Bounds on the magnetization curve of the mixed-spin (1/2, 1) Heisenberg antiferromagnet on a bond-depleted simple cubic lattice, J = (1, 3/4)

Spins 1/2 (A sites) and 1 (B sites) sit on an infinite simple cubic lattice with 1/4 of its bonds removed. Its 3D cell has four sites (A1, A2, B1, B2), and B1(−1,1,0) is B1 shifted by (−1,1,0) cells. Each cell's nine bonds form two symmetry classes:
class 1, J₁ = 1: A1–B1, A1–B1(−1,1,0), A1–B2, A1–B2(0,−1,−1), A2–B1, A2–B1(0,1,1), A2–B2, A2–B2(1,−1,0) (making sheets)
class 2, J₂ = 3/4: A1–A2(−1,0,0) (making dimers)
H = Σ J Sᵢ·Sⱼ − h Σ Sᶻᵢ counts each bond once, with ħ = 1. Bound the ground-state energy per site e at every h ≥ 0, and the field h* at which all spins become polarized.

Decimal bounds and ranges are rounded outwards (lower ends down, upper ends up). Gaps and the trial energy's size come from the rounded bounds.

Let c₁, c₂ be the mean of ⟨S·S⟩ over each class, and m that of ⟨Sᶻ⟩, which by site letter is m = (1/2)m(A) + (1/2)m(B). Then e = 2c₁ + (3/16)c₂ − hm. A piece with total spin T has Tᶻ ≤ T, so any rising line under its levels, plotted against T, is an operator inequality in Tᶻ. Averaged over the piece's symmetry copies, it holds for these means in any state. S₁, S₂, … are a piece's spins as listed, and a sum of spins shares its letter with its quantum number.

The bond A1–B1 has levels −1, 1/2 at T = 1/2, 3/2, so c₁ ≥ max[−1, (3/2)m(A) + (3/2)m(B) − 7/4].
The bond A1–A2(−1,0,0) has levels −3/4, 1/4 at T = 0, 1, so c₂ ≥ max[−3/4, 2m(A) − 3/4].
(a) On the square {A1, A2, B1, B2} (opposite corners first), K = S₁+S₂, L = S₃+S₄ and T = K+L give K·L = (1/2)T(T+1) − (1/2)L(L+1) − (1/2)K(K+1). Its lowest level for each T is −2, −3, −1, 2 at T = 0, 1, 2, 3, and Tᶻ averages to 2m(A) + 2m(B). So
  4c₁ ≥ max[−3, 4m(A) + 4m(B) − 5, 6m(A) + 6m(B) − 7].
(b) On the four-arm star {A1, B1, B2, B1(−1,1,0), B2(0,−1,−1)}, K = S₂+S₃+S₄+S₅ and T = S₁+K give S₁·K = (1/2)T(T+1) − (1/2)K(K+1) − 3/8. Its lowest level for each T is −1, −3/2, −2, −5/2, 2 at T = 1/2, 3/2, 5/2, 7/2, 9/2, and Tᶻ averages to m(A) + 4m(B). So
  4c₁ ≥ max[−5/2, (9/2)m(A) + 18m(B) − 73/4].
(c) On the five-arm star {A1, A2(−1,0,0), B1, B2, B1(−1,1,0), B2(0,−1,−1)}, K = S₂+…+S₆ and T = S₁+K give S₁·K = (1/2)T(T+1) − (1/2)K(K+1) − 3/8. Its lowest level for each T is −3/4, −5/4, −7/4, −9/4, −11/4, 9/4 at T = 0, 1, 2, 3, 4, 5, and Tᶻ averages to 2m(A) + 4m(B). So
  4c₁ + c₂ ≥ max[−11/4, 10m(A) + 20m(B) − 91/4].

Minimizing e under these, with c₁ ≤ 1/2, c₂ ≤ 1/4, |m(A)| ≤ 1/2 and |m(B)| ≤ 1, gives a broken line:
h | optimal c₁, c₂ | optimal m(A), m(B) | e ≥
0 to 5/2 | −5/8, −1/4 | −1/3, 23/24 | −83/64 − (5/16)h
5/2 to 4 | −1/2, −3/4 | −11/54, 103/108 | −73/64 − (3/8)h
4 to 43/9 | −17/56, −3/4 | 0, 53/56 | −335/448 − (53/112)h
43/9 to 20/3 | −1/4, −23/36 | 1/18, 17/18 | −119/192 − (1/2)h
above 20/3 | 1/2, 1/4 | 1/2, 1 | 67/64 − (3/4)h
As e is concave in h, and its slope is at least −3/4, only the corners need proof, each by a positive combination of the inequalities:
  h = 0: e = (5/4)c₁ + (3/16)(4c₁ + c₂) ≥ −25/32 − 33/64 = −83/64
  h = 5/2: e = (5/4)(c₁ − m(A) − m(B)) + (3/16)(4c₁ + c₂) ≥ −25/16 − 33/64 = −133/64
  h = 4: e = (3/16)c₂ + 2(c₁ − m(A) − m(B)) ≥ −9/64 − 5/2 = −169/64
  h = 43/9: e = (3/16)(c₂ − 2m(A)) + (17/9)(c₁ − m(A) − m(B)) + (1/72)(8c₁ − 9m(A) − 36m(B)) ≥ −9/64 − 85/36 − 73/144 = −1733/576
  h = 20/3: e = (17/18)(2c₁ − 3m(A) − 3m(B)) + (3/16)(c₂ − 2m(A)) + (1/72)(8c₁ − 9m(A) − 36m(B)) ≥ −119/36 − 9/64 − 73/144 = −253/64

Trial states give upper bounds. In the cone state the spins have azimuth 0° at A1, 0° at A2, 180° at B1, 180° at B2, advancing by 180°, 180° and 180° per cell along the axes, and one polar angle θ. So e ≤ −(67/64) sin²θ + (67/64) cos²θ − (3/4)h cos θ, which is least at cos θ = (12/67)h, up to 1.
State 1 has A1 and A2 down and the rest up: c₁ = −1/2, c₂ = 1/4 and m = 1/4, so e ≤ −61/64 − (1/4)h.
State 2 has each class-2 bond at its lowest level with T = Tᶻ = 0, and the other spins up: c₁ = 0, c₂ = −3/4 and m = 1/2, so e ≤ −9/64 − (1/2)h.
State 3 has all spins up: c₁ = 1/2, c₂ = 1/4 and m = 3/4, so e ≤ 67/64 − (3/4)h.

The pieces are added one at a time below. Gaps are relative to 1.046, the size of the trial energy at h = 0. The last column is what the inequalities allow once e is at most the trial energy, before that is rounded.
h | e ≥ from bonds | with (a) | with (b) | with (c) | e ≤ | gap | m over its saturated value
0 | −2.141 | −1.641 | −1.391 | −1.297 | −1.046 (cone) | 24% | ≤ 0.54
1 | −2.391 | −1.891 | −1.704 | −1.610 | −1.203 (state 1) | 39% | ≤ 0.64
2 | −2.641 | −2.141 | −2.016 | −1.922 | −1.453 (state 1) | 45% | 0.10 to 0.72
3 | −2.891 | −2.391 | −2.329 | −2.266 | −1.703 (state 1) | 54% | 0.18 to 0.82
4 | −3.141 | −2.641 | −2.641 | −2.641 | −2.140 (state 2) | 48% | 0.28 to 0.91
5 | −3.391 | −3.141 | −3.120 | −3.120 | −2.725 (cone) | 38% | 0.38 to 0.99
6 | −3.641 | −3.641 | −3.620 | −3.620 | −3.453 (state 3) | 16% | 0.54 to 1.00

Above h = 20/3 the lower bound equals the polarized state's energy, so h* ≤ 20/3. The cone is lower than that state up to h = 67/12. Small tilts εu, with u = 7, 7, −3, −3 on A1, A2, B1, B2 and reversed with each step along the first, second or third axis, do better. As Σ(uᵢ − uⱼ)² is 800 and 196 by class, they change a cell's energy by ε²/2 times hΣSᵢuᵢ² − ΣJSᵢSⱼ(uᵢ − uⱼ)² = 67h − 1747/4, which is negative for h < 1747/268. So 6.518 ≤ h* ≤ 6.667.